Bound states of a waveguide link with two leads

· · · A → ·
· · · B · ·
· C D E F G
H I J · · ·
K · L M · ·
N · · O → ·

A to O are unit squares. Each arrow continues its row or column to infinity. With hard walls, bound the eigenvalues λₙ of −∇² below the continuum.

Bounds are rounded outwards (lower ones down, upper ones up). Gaps and binding energies come from the printed numbers.

The leads are 1 wide, so the continuum's edge is π² = 9.869604. Cutting off the leads and separating these pieces, with Neumann conditions on all sides that aren't entirely wall, can only lower any level that lies below the edge:

piece | size | hard on | levels/π²
A, H | 1×1 | left, top | (1/2)² + (1/2)² = 1/2; too high: (1/2)² + (3/2)² = 5/2
B | 1×1 | left, right | too high: 1 + 0 = 1
CI, MO | 1×2 | bottom, top | 0 + (1/2)² = 1/4; too high: 0 + 1 = 1
DJL | 1×3 | bottom, top | 0 + (1/3)² = 1/9; 0 + (2/3)² = 4/9; too high: 0 + 1 = 1
E | 1×1 | bottom | 0 + (1/2)² = 1/4; too high: 1 + (1/2)² = 5/4
FG | 2×1 | right, bottom, top | too high: (1/4)² + 1 = 17/16
KN | 1×2 | left, right, bottom | too high: 1 + (1/4)² = 17/16

With seven values below 1, at most seven levels lie there. Hard walls around CDIJ (2×2, with 1/2) prove at least one.

Cut each lead off. A hard wall at the cut raises the levels. A Robin wall with the coefficient κ = √(t − ε), where t is that lead's threshold, can only lower any level that lies below the energy ε. With ε at the edge, finite elements (Lehmann–Goerisch from below, Ritz from above) bracket the count:

lead kept, in widths | Robin levels ≥ | hard levels ≤ | count | time
0 | 4.260, 7.512, 7.635, 8.464, 9.035, 9.538, 10.91 | 4.261, 7.765, 8.460, 9.089, 10.76 | 4 to 6 | 0.4 s
1/2 | 4.260, 7.716, 8.011, 8.886, 9.206, 9.626, 10.91 | 4.261, 7.740, 8.218, 9.024, 10.08 | 4 to 6 | 0.5 s
3/2 | 4.260, 7.728, 8.106, 8.959, 9.362, 9.677, 10.84 | 4.261, 7.730, 8.123, 8.980, 9.539, 9.833, 10.92 | 6 | 0.5 s

Putting ε at each level gives the lower bounds below, and trial tails that decay at the rate κ give the upper ones. Binding is the edge minus the upper bound.

n | κ | lower | upper | binding/edge | gap/binding
1 | 2.368 | 4.26053 | 4.26056 | 56.8% | 0.00053%
2 | 1.462 | 7.72886 | 7.72915 | 21.7% | 0.014%
3 | 1.324 | 8.11392 | 8.11445 | 17.8% | 0.030%
4 | 0.9482 | 8.97000 | 8.97018 | 9.11% | 0.020%
5 | 0.6625 | 9.43034 | 9.43055 | 4.45% | 0.048%
6 | 0.3804 | 9.72452 | 9.72480 | 1.47% | 0.19%

So exactly six levels lie below the edge. The maps give the trial probabilities in percent (uncertified), with the sign of ψ, or ± where both signs matter.

n = 1, with under 1% in the leads:
 ·  ·  · <1  ·  ·
 ·  ·  · <1  ·  ·
 · 20 24  1 <1 <1
 1 26 27  ·  ·  ·
<1  ·  1 <1  ·  ·
<1  ·  · <1  ·  ·

n = 2, with 1% in the leads:
  ·   ·   ·  +2   ·   ·
  ·   ·   · +14   ·   ·
  ·  −1 +13 +48  +7  <1
 −3  −7  ±1   ·   ·   ·
 −1   ·  −1  −1   ·   ·
 <1   ·   ·  <1   ·   ·

n = 3, with 6% in the leads:
  ·   ·   ·  <1   ·   ·
  ·   ·   ·  <1   ·   ·
  ·  −2  <1  <1  <1  <1
 −2  −2  +7   ·   ·   ·
 <1   · +25 +34   ·   ·
 <1   ·   · +22   ·   ·

n = 4, with 5% in the leads:
  ·   ·   ·  +7   ·   ·
  ·   ·   ·  +6   ·   ·
  ·  ±1  −7  +4  +2  <1
+31 +17  −4   ·   ·   ·
+12   ·  <1  +1   ·   ·
 +1   ·   ·  +2   ·   ·

n = 5, with 34% in the leads:
  ·   ·   · +36   ·   ·
  ·   ·   ·  +8   ·   ·
  ·  <1  −1  −5  −2  <1
 −4  ±1  +3   ·   ·   ·
 −2   ·  +1  −1   ·   ·
 <1   ·   ·  −2   ·   ·

n = 6, with 32% in the leads:
  ·   ·   ·  +2   ·   ·
  ·   ·   ·  <1   ·   ·
  ·  +7  +5  −2  −1  <1
 −2  ±2 −13   ·   ·   ·
 −1   · −15  ±2   ·   ·
 <1   ·   · +16   ·   ·